A Bose mixture of 10 + 5 particles with masses 1 and 1

In the 3D continuum (ħ = 1), 10 bosons A of mass 1 and 5 bosons B of mass 1 attract through −g/r, with g = 3 for AA, 2 for BB and 1 for AB. Bound the lowest energy E at zero total momentum.

Final and intermediate bounds are rounded outwards (lower ones down, upper ones up). Gaps come from the printed bounds.

1. Sharing the kinetic energy. Give like pairs k = (pᵢ − pⱼ)/2, and unlike ones, with i in A, k = xpᵢ − ypⱼ, where x + y = 1. Each k is conjugate to its pair's separation, so if the kinetic energy is Σ ak², H is a sum of hydrogen atoms, each at least −g²/(4a). Let S and S′ be each species' sum of p², and ±Q its total momentum. Then Σ k² is (10S − Q²)/4 over AA, (5S′ − Q²)/4 over BB, and 5x²S + 10y²S′ + 2xyQ² over AB. Matching the kinetic energy fixes the three a. The best x below comes from a scan.
x = 1/2: (2/15)(10S − Q²)/4 + (2/15)(5S′ − Q²)/4 + (2/15)(5S/4 + 5S′/2 + Q²/2) = S/2 + S′/2,
so E ≥ −(45·3²/(2/15) + 10·2²/(2/15) + 50·1²/(2/15))/4 = −7425/8 ≥ −929.
x = 0.43: (19102/123245)(10S − Q²)/4 + (2062/24649)(5S′ − Q²)/4 + (3000/24649)(0.9245S + 3.249S′ + 0.4902Q²) = S/2 + S′/2,
so E ≥ −(45·3²/(19102/123245) + 10·2²/(2062/24649) + 50·1²/(3000/24649))/4 ≥ −876.

2. Local energy. For ψ > 0, E is at least the least Hψ/ψ (Barta). Take a product of e^(−cr) over pairs, with c = μg and μ the reduced mass. Every 1/r cancels, each pair leaves −c²/(2μ), and each angle leaves −w cos θ, with w the product of the corner's two c over its mass. Maximize each triangle's three angles together. With unit vectors eᵢ along the opposite sides, taken round the triangle, Σ wᵢ cos θᵢ = w₁w₂w₃(Σ 1/wᵢ² − |Σ eᵢ/wᵢ|²)/2. Drop the square, unless one 1/w outweighs the other two: then the maximum is on a line, the two larger w less the smallest. Here c = 3/2 for AA, 1 for BB and 1/2 for AB, and the pairs leave −45·(9/4) − 10 − 50·(1/4) = −495/4.
120 triangles AAA: w = 9/4, 9/4, 9/4 give at most 3·(9/4)/2 = 3.375
225 triangles AAB: w = 3/4, 3/4, 1/4 give at most 3/4 + 3/4 − 1/4 = 1.25
100 triangles ABB: w = 1/4, 1/2, 1/2 give at most 1/2 + 1/2 − 1/4 = 0.75
Ten triangles BBB: w = 1, 1, 1 give at most 3·1/2 = 1.5
So E ≥ −495/4 − 120·3.375 − 225·1.25 − 100·0.75 − 10·1.5 = −900.

3. Product states. Any state bounds E from above, by −V²/(4T) after the best dilation, where V is its attraction and T its kinetic energy less the centre of mass's. N particles of mass m add N(1/m − 1/15)⟨p²⟩/2 to T. Clouds from e^(−ar) and e^(−br) have ⟨1/r₁₂⟩ = ab(a² + 3ab + b²)/(a + b)³, which is 5a/8 at a = b. For e^(−ar²/2) and e^(−br²/2) it's 2√(ab/(π(a + b))). T is 14/3 of an A's ⟨p²⟩ plus 7/3 of a B's.
With A in e^(−4r) and B in e^(−3r), T = (14/3)·16 + (7/3)·9 = 287/3 and V = 135·5·4/8 + 20·5·3/8 + 50·4·3·(4² + 3·4·3 + 3²)/7³ ≥ 481.70. So E ≤ −481.70²/(4·(287/3)) ≤ −606.
With A in e^(−7r²/2) and B in e^(−2r²), T = 1.5·((14/3)·7 + (7/3)·4) = 63 and V = (2/√π)(135·√(7/2) + 20·√2 + 50·√(28/11)) ≥ 406.91. So E ≤ −406.91²/(4·63) ≤ −657.

Result: −876 ≤ E ≤ −657. Relative to the trial state's total binding, 657, the gaps are 41.4% (shared kinetic energy at x = 1/2), 33.3% (shared kinetic energy at x = 0.43) and 37.0% (local energy). Alone, each species' energy is at least −N²(N − 1)mg²/16 (Hall–Post), or −2025/4 − 25 in all, so mixing gains at least 125.

Second case. 10 bosons A of mass 1 and 5 bosons B of mass 1 attract through −g/r, with g = 4 for AA, 1 for BB and 2 for AB.

1. Sharing the kinetic energy.
x = 1/2: (2/15)(10S − Q²)/4 + (2/15)(5S′ − Q²)/4 + (2/15)(5S/4 + 5S′/2 + Q²/2) = S/2 + S′/2,
so E ≥ −(45·4²/(2/15) + 10·1²/(2/15) + 50·2²/(2/15))/4 = −6975/4 ≥ −1744.
x = 3/8: (142/845)(10S − Q²)/4 + (38/845)(5S′ − Q²)/4 + (96/845)(45S/64 + 125S′/32 + 15Q²/32) = S/2 + S′/2,
so E ≥ −(45·4²/(142/845) + 10·1²/(38/845) + 50·2²/(96/845))/4 ≥ −1567.

2. Local energy. Here c = 2 for AA, 1/2 for BB and 1 for AB, and the pairs leave −45·4 − 10·(1/4) − 50 = −465/2.
120 triangles AAA: w = 4, 4, 4 give at most 3·4/2 = 6
225 triangles AAB: w = 2, 2, 1 give at most 2 + 2 − 1 = 3
100 triangles ABB: w = 1, 1/2, 1/2 give at most ((1/2)/(1/2) + (1/2)/(1/2) + (1/2)·(1/2))/2 = 1.125
Ten triangles BBB: w = 1/4, 1/4, 1/4 give at most 3·(1/4)/2 = 0.375
So E ≥ −465/2 − 120·6 − 225·3 − 100·1.125 − 10·0.375 = −6975/4 ≥ −1744.

3. Product states. T is 14/3 of an A's ⟨p²⟩ plus 7/3 of a B's.
With A in e^(−4r) and B in e^(−3r), T = (14/3)·16 + (7/3)·9 = 287/3 and V = 180·5·4/8 + 10·5·3/8 + 100·4·3·(4² + 3·4·3 + 3²)/7³ ≥ 682.16. So E ≤ −682.16²/(4·(287/3)) ≤ −1216.
With A in e^(−5r²/2) and B in e^(−3r²/2), T = 1.5·((14/3)·5 + (7/3)·3) = 91/2 and V = (2/√π)(180·√(5/2) + 10·√(3/2) + 100·√(15/8)) ≥ 489.47. So E ≤ −489.47²/(4·(91/2)) ≤ −1316.

Result: −1567 ≤ E ≤ −1316. Relative to the trial state's total binding, 1316, the gaps are 32.5% (shared kinetic energy at x = 1/2), 19.1% (shared kinetic energy at x = 3/8) and 32.5% (local energy). Alone, each species' energy is at least −N²(N − 1)mg²/16 (Hall–Post), or −900 − 25/4 in all, so mixing gains at least 409.

Third case. 10 bosons A of mass 1 and 5 bosons B of mass 1 attract through −g/r, with g = 1 for AA, 3 for BB and 1 for AB.

1. Sharing the kinetic energy.
x = 1/2: (2/15)(10S − Q²)/4 + (2/15)(5S′ − Q²)/4 + (2/15)(5S/4 + 5S′/2 + Q²/2) = S/2 + S′/2,
so E ≥ −(45·1²/(2/15) + 10·3²/(2/15) + 50·1²/(2/15))/4 = −2775/8 ≥ −346.9.
x = 0.58: (2518/25205)(10S − Q²)/4 + (958/5041)(5S′ − Q²)/4 + (750/5041)(1.682S + 1.764S′ + 0.4872Q²) = S/2 + S′/2,
so E ≥ −(45·1²/(2518/25205) + 10·3²/(958/5041) + 50·1²/(750/5041))/4 ≥ −315.1.

2. Local energy. Here c = 1/2 for AA, 3/2 for BB and 1/2 for AB, and the pairs leave −45·(1/4) − 10·(9/4) − 50·(1/4) = −185/4.
120 triangles AAA: w = 1/4, 1/4, 1/4 give at most 3·(1/4)/2 = 0.375
225 triangles AAB: w = 1/4, 1/4, 1/4 give at most 3·(1/4)/2 = 0.375
100 triangles ABB: w = 1/4, 3/4, 3/4 give at most 3/4 + 3/4 − 1/4 = 1.25
Ten triangles BBB: w = 9/4, 9/4, 9/4 give at most 3·(9/4)/2 = 3.375
So E ≥ −185/4 − 120·0.375 − 225·0.375 − 100·1.25 − 10·3.375 = −2675/8 ≥ −334.4.

3. Product states. T is 14/3 of an A's ⟨p²⟩ plus 7/3 of a B's.
With A in e^(−4r) and B in e^(−5r), T = (14/3)·16 + (7/3)·25 = 133 and V = 45·5·4/8 + 30·5·5/8 + 50·4·5·(4² + 3·4·5 + 5²)/9³ ≥ 344.79. So E ≤ −344.79²/(4·133) ≤ −223.4.
With A in e^(−r²) and B in e^(−3r²/2), T = 1.5·((14/3)·2 + (7/3)·3) = 49/2 and V = (2/√π)(45·√1 + 30·√(3/2) + 50·√1.2) ≥ 154.04. So E ≤ −154.04²/(4·(49/2)) ≤ −242.1.

Result: −315.1 ≤ E ≤ −242.1. Relative to the trial state's total binding, 242.1, the gaps are 43.3% (shared kinetic energy at x = 1/2), 30.2% (shared kinetic energy at x = 0.58) and 38.1% (local energy). Alone, each species' energy is at least −N²(N − 1)mg²/16 (Hall–Post), or −225/4 − 225/4 in all, so mixing gains at least 129.6.